Barta's bound for the XY model on a 10-site fragment of the face-centred cubic lattice

For 10 spins 1/2, H = Σ (−SᵢˣSⱼˣ − SᵢʸSⱼʸ) over 15 bonds: 1–2, 1–5, 2–3, 2–4, 2–5, 3–5, 4–6, 5–6, 5–7, 6–8, 6–9, 6–10, 7–9, 8–9, 9–10. Bound the lowest energy E with total Sᶻ = 0, and the step from E to the lowest energy with Sᶻ = 1.

Bounds are rounded outwards (lower ones down, upper ones up) unless marked “about”, and the stars' minima are rounded down. Errors and the step's range come from the printed bounds.

Every exchange element is −1/2, though the graph has odd loops, so E ≥ min Hψ/ψ for any ψ > 0 on the 252 configurations with 5 spins down. If a counts antiparallel bonds, ψ = 1 has Hψ/ψ = −0.5a. As a is at most 11 and averages 15×2×5×5/(10×9) = 25/3, −5.5 ≤ E ≤ −4.166.

Take ψ = tᵃ with t = 1.15. Exchanging an antiparallel bond's spins adds −½t^(the change in a) to the diagonal energy. The worst configuration at each a:
a | configurations | down spins of the worst | Hψ/ψ
11 | 28 | {1,3,4,6,9} | −½(3 + 4t⁻¹ + 4t⁻²) ≥ −4.752
10 | 24 | {2,5,6,7,8} | −½(3t + 2 + 2t⁻¹ + 3t⁻²) ≥ −4.729
9 | 60 | {2,4,5,7,8} | −½(t² + t + 4 + 3t⁻¹) ≥ −4.541
8 | 76 | {1,4,5,6,8} | −½(2t³ + t² + 2t + 2 + t⁻¹) ≥ −4.767
7 | 40 | {1,2,5,7,8} | −½(t⁴ + 2t² + 2t + 2) ≥ −4.348
6 | 12 | {1,2,4,5,6} | −½(2t³ + t² + 3t) ≥ −3.908
5 | 8 | {1,2,4,5,7} | −½(2t⁴ + t³ + t² + t) ≥ −3.746
3 | 4 | {1,2,3,5,7} | −½(t⁸ + 2t⁴) ≥ −3.279
So E ≥ −4.767. Raising t worsens the row a = 8, and lowering it a = 11. Numerically, those values of a hold 27% and 21% of the true state's weight.

For comparison, a star of d bonds with Sᶻ = m has its lowest level at −Δ/4 − ½√((d+1)²/4 + (Δ² − 1)m²) if |m| ≤ (d − 1)/2, where Δ = 0 is the zz coupling. Its polarized states, at Δd/4, lie higher. H is half the sum of the stars of 2, 4 and 5 bonds around every site, with the minima −½√(1.5² − 1×0.5²), −½√(2.5² − 1×0.5²) and −6/4, so E ≥ ½(−6×0.708 − 2×1.225 − 2×1.5) = −4.849.

The eigenvector certifies −4.40580 ≤ E ≤ −4.40579. Barta's and Rayleigh's bounds, each optimized, with parameters counted after symmetry and errors relative to that upper end:
  tᵃ (1 parameter): −4.758 (8.0%) and −4.360 (1.0%)
  a factor per bond (6 parameters): −4.572 (3.8%) and −4.378 (0.63%)
  + pairs at distance 2 (12 parameters): −4.445 (0.89%) and −4.40482 (0.022%)
  + all pairs (13 parameters): −4.443 (0.84%) and −4.40483 (0.022%)
Rayleigh's best t is about 1.168, and at its unrounded value Barta's bound is about −4.9.

With 4 spins down, such functions give [−4.34, −4.2626]. So by them alone the step lies between −4.34 + 4.40483 = 0.06483 and −4.2626 + 4.443 = 0.1804. That sector's eigenvector certifies [−4.26554, −4.26553], and the two eigenvectors narrow the difference to [0.14025, 0.14027].